A quantum dot of 19 unit cubes in two layers

Layer 1:
· · A · ·
B C D · ·
E F G H I
J K L M ·

Layer 2:
· · · · ·
· N O · ·
· P Q · ·
· R S · ·

Layers are stacked along z, with x to the right and y up the page. Bound the lowest eigenvalue λ of the continuum −∇² in the union of A to S, with ψ = 0 on its surface. How is the kinetic energy shared between the directions?

Bounds, including the ranges in percent, are rounded outwards (lower ones down, upper ones up). Gaps and those ranges come from the printed bounds.

Enlarging the dot lowers λ, so the enclosing 5×4×2 box gives λ ≥ π²(1/25 + 1/16 + 1/4) ≥ 3.479. The ball of the same volume 19, with a radius just under 1.6554, lies lower too (Faber–Krahn), so λ ≥ π²/1.6554² ≥ 3.601. Along a wall-to-wall chord of length ℓ, the kinetic energy is at least π²/ℓ² per unit probability. Summed over the axis-parallel chords through a point, 1/ℓ² is 1/25 + 1/16 + 1/4 = 141/400 in G; 1/16 + 1/16 + 1/4 = 3/8 in L; 1/25 + 1/9 + 1/4 = 361/900 in F; 1/16 + 1/9 + 1/4 = 61/144 in D and K; 1/9 + 1/9 + 1/4 = 17/36 in C; 1/9 + 1/4 + 1/4 = 11/18 in N, O, P, Q, R and S; and no less in A, B, E, H, I, J and M. So λ ≥ 141π²/400 ≥ 3.479.

A plane section, which costs at least its own lowest level (certified separately), can replace two of the chords. Each cube then pays for its section and for the chord normal to it.

normal | sections and their lower bounds | a cheapest cube | λ ≥
x | ADGLOQS 3.49; CFKNPR 3.56; BEJ 10.96; HM 12.33; I 19.73 | G: 3.49 + π²/25 | 3.88
y | EFGHIPQ, JKLMRS 4.48; BCDNO 4.69; A 19.73 | G: 4.48 + π²/16 | 5.09
z | ABCDEFGHIJKLM 1.91; NOPQRS 3.56 | C: 1.91 + π²/4 | 4.37

The inscribed 2×3×2 box CDFGKLNOPQRS gives λ ≤ 11π²/18 ≤ 6.032. A better trial state mixes the normalized ground states of four boxes, each extended by zero: u₁ on CDFGKLNOPQRS (2×3×2, level 6.032), u₂ on BCDEFGJKL (3×3×1, level 12.07), u₃ on EFGHJKLM (4×2×1, level 12.96) and u₄ on EFGHI (5×1×1, level 20.14). Where they overlap, (∫uᵢuⱼ, ∫∇uᵢ·∇uⱼ) is (0.486, 2.27) for u₁u₂; (0.412, 1.73) for u₁u₃; (0.317, 1.26) for u₁u₄; (0.722, 8.37) for u₂u₃; (0.524, 5.97) for u₂u₄; (0.558, 7.11) for u₃u₄. These are rounded to the safe side, and ψ = 50u₁ + 3u₂ + 3u₃ + u₄ has ∫ψ² ≥ 2839.588 and ∫|∇ψ|² ≤ 16880.55, so λ ≤ 5.945.

Hersch's method gives each shared face its own number p, and adds p∫ψ² over that face to the energy on one side and −p∫ψ² on the other, which changes nothing in total. Each cube then separates into intervals with these Robin coefficients at their ends (∞ at walls), and λ is at least the lowest cube's level. The table gives each interval's two coefficients and its ground state, with rounded constants and coordinates measured within the cube, and adds up the exact levels, each rounded down.

cube | x ends: ground state | y | z | level ≥
A | (∞, ∞): sin(πx) | (−3.7, ∞): sinh(3.70(1−y)) | (∞, ∞): sin(πz) | 9.86 − 13.66 + 9.86 = 6.06
B | (∞, −2.4): sinh(2.36x) | (−0.6, ∞): sin(1.05(1−y)) | (∞, ∞): sin(πz) | −5.56 + 1.10 + 9.86 = 5.40
C | (2.4, −0.1): sin(1.06x + 0.42) | (−0.6, ∞): sin(1.05(1−y)) | (∞, 0.4): sin(1.79z) | 1.12 + 1.10 + 3.20 = 5.42
D | (0.1, ∞): sin(1.63(1−x)) | (−0.8, 3.7): sinh(0.175(1−y) + 0.047) | (∞, 0.2): sin(1.69z) | 2.66 − 0.04 + 2.85 = 5.47
E | (∞, −2.4): sinh(2.36x) | (0.6, 0.6): cos(1.04y − 0.52) | (∞, ∞): sin(πz) | −5.56 + 1.08 + 9.86 = 5.38
F | (2.4, 0): cos(1.13(1−x)) | (0.6, 0.6): cos(1.04y − 0.52) | (∞, 0.3): sin(1.74z) | 1.27 + 1.08 + 3.03 = 5.38
G | (0, 2.8): cos(1.17x) | (0.6, 0.8): cos(1.12y − 0.49) | (∞, 0.2): sin(1.69z) | 1.37 + 1.24 + 2.85 = 5.46
H | (−2.8, 3.7): sinh(2.80(1−x) + 0.99) | (0.7, ∞): sin(1.92(1−y)) | (∞, ∞): sin(πz) | −7.83 + 3.68 + 9.86 = 5.71
I | (−3.7, ∞): sinh(3.70(1−x)) | (∞, ∞): sin(πy) | (∞, ∞): sin(πz) | −13.66 + 9.86 + 9.86 = 6.06
J | (∞, −2.4): sinh(2.36x) | (∞, −0.6): sin(1.05y) | (∞, ∞): sin(πz) | −5.56 + 1.10 + 9.86 = 5.40
K | (2.4, 0): cos(1.13(1−x)) | (∞, −0.6): sin(1.05y) | (∞, 0.3): sin(1.74z) | 1.27 + 1.10 + 3.03 = 5.40
L | (0, 2.3): cos(1.12x) | (∞, −0.6): sin(1.05y) | (∞, 0.3): sin(1.74z) | 1.25 + 1.10 + 3.03 = 5.38
M | (−2.3, ∞): sinh(2.25(1−x)) | (∞, −0.7): sin(0.921y) | (∞, ∞): sin(πz) | −5.06 + 0.84 + 9.86 = 5.64
N | (∞, 0.1): sin(1.63x) | (−0.5, ∞): sin(1.17(1−y)) | (−0.4, ∞): sin(1.26(1−z)) | 2.66 + 1.35 + 1.59 = 5.60
O | (−0.1, ∞): sin(1.50(1−x)) | (−0.6, ∞): sin(1.05(1−y)) | (−0.2, ∞): sin(1.43(1−z)) | 2.26 + 1.10 + 2.05 = 5.41
P | (∞, 0.1): sin(1.63x) | (0.6, 0.5): cos(1.00y − 0.54) | (−0.3, ∞): sin(1.35(1−z)) | 2.66 + 1.00 + 1.82 = 5.48
Q | (−0.1, ∞): sin(1.50(1−x)) | (0.6, 0.6): cos(1.04y − 0.52) | (−0.2, ∞): sin(1.43(1−z)) | 2.26 + 1.08 + 2.05 = 5.39
R | (∞, 0): sin(πx/2) | (∞, −0.6): sin(1.05y) | (−0.3, ∞): sin(1.35(1−z)) | 2.46 + 1.10 + 1.82 = 5.38
S | (0, ∞): cos(πx/2) | (∞, −0.6): sin(1.05y) | (−0.3, ∞): sin(1.35(1−z)) | 2.46 + 1.10 + 1.82 = 5.38

Hence λ ≥ 5.38, set by E, F, L, R and S, which beats the planes' 5.09. Subdividing tightens this. Each row below uses the optimal p on its grid for the lower bound, and Rayleigh–Ritz with piecewise triquadratic functions for the upper one. Graded parts grow as 1:3:5 from both ends.

parts per side | numbers p | functions | lower | upper | gap/upper | time
1 | 30 | 65 | 5.44 | 5.74 | 5.2% | 10 ms
2 equal | 348 | 827 | 5.52 | 5.68 | 2.8% | 50 ms
4 equal | 3216 | 8087 | 5.585 | 5.657 | 1.3% | 1.1 s
4 graded | 3216 | 8087 | 5.603 | 5.652 | 0.87% | 1.3 s
6 graded | 11340 | 29075 | 5.624 | 5.649 | 0.44% | 13 s

Let T be the ground state's kinetic energy along one axis. Multiplying that term by t is the same as dividing lengths along the axis by √t, and the new level is at most 5.649 + (t − 1)T.

axis | t | lower | upper | hence
x | 0.64 | 4.911 | 4.942 | T ≤ 2.05
x | 1.44 | 6.388 | 6.461 | T ≥ 1.67
y | 0.64 | 5.211 | 5.259 | T ≤ 1.22
y | 1.44 | 6.077 | 6.128 | T ≥ 0.972
z | 0.64 | 4.616 | 4.668 | T ≤ 2.87
z | 1.44 | 6.754 | 6.801 | T ≥ 2.51

With 5.624 ≤ λ ≤ 5.649, T is 29% to 37% of λ along x (the best trial state has 33.8%), 17% to 22% of λ along y (the best trial state has 19.2%) and 44% to 52% of λ along z (the best trial state has 47.0%).